Two atoms in a one-dimensional trap with a point barrier

Atoms A and B of masses 4 and 1 move on a continuous line, each in a harmonic trap with ħ = ω = 1, at whose centre sits a fixed point barrier C. Pairs repel by gδ(x − x′), with g(AB) = 10, g(AC) = 0.5 and g(BC) = 0.5. E is the third level of odd parity.

Bounds are rounded outwards (lower ones down, upper ones up). Gaps come from the printed numbers.

In mass-scaled coordinates this is a plane oscillator, where a pair of reduced mass μ makes a δ line of strength γ = g√μ: 10√(4/5) = 8.9443 for AB, 0.5√4 = 1.0000 for AC and 0.5√1 = 0.50000 for BC. Each ordering fills a wedge of angle φ, with cos²φ = (4/5) × 4/4² = 1/5 (63.435°) for BAC, cos²φ = (4/5) × 1/1² = 4/5 (26.565°) for ABC and φ = 90° for ACB. Free levels are 2, 2, 4, 4, 4, 4, 6, 6, …, and hard cores on all three pairs give 3 + 180°/90.000° in ACB, so 4 ≤ E ≤ 5.

Weinstein weakens each line by letting it act on only n Hermite modes. With G their free resolvent, each negative eigenvalue of 1/γ + G(ε) is a level lifted above ε. One mode for each line lifts this level by less than 0.01.

Rayleigh–Ritz with polynomials in each wedge's polar coordinates gives upper bounds. Gaps are relative to the shift from 4, about 0.177.
n | trial functions | lower | upper | gap | time
1 | hard cores | 4.00 | 5.00 | 565% | 0.13 s
2 | 18 | 4.17 | 4.35 | 102% | 0.15 s
4 | 60 | 4.17720 | 4.17742 | 0.12% | 0.20 s
8 | 126 | 4.1772144 | 4.1772160 | 0.00090% | 0.32 s
16 | 270 | 4.17721545 | 4.17721566 | 0.00012% | 0.76 s
So 4.17721545 ≤ E ≤ 4.17721566. Eight modes give 4.135 without AB (whose trial ⟨V⟩ is 0.001), 4.033 without AC (whose trial ⟨V⟩ is 0.026) and 4.008 without BC (whose trial ⟨V⟩ is 0.144).

The same methods enclose the other low levels of this symmetry.
level | free | bounds (lower at n = 8) | all cores hard
lowest | 2 | [2.347281, 2.347295] | 1 + 180°/90.000° ≈ 3.000 in ACB
second | 2 | [3.200628, 3.200671] | 1 + 180°/63.435° ≈ 3.838 in BAC
fourth | 4 | [4.304669, 4.304703] | 1 + 360°/90.000° ≈ 5.000 in ACB
fifth | 4 | [5.14426, 5.14443] | 3 + 180°/63.435° ≈ 5.838 in BAC
sixth | 4 | [5.229362, 5.229365] | 1 + 360°/63.435° ≈ 6.675 in BAC

Scaling all couplings:
g(AB), g(AC), g(BC) | lower at n = 16 | upper
1, 0.05, 0.05 | 4.0179815 | 4.0179816
5, 0.25, 0.25 | 4.0895966 | 4.0895968
20, 1, 1 | 4.3351175 | 4.3351183
100, 5, 5 | 4.7908876 | 4.7908925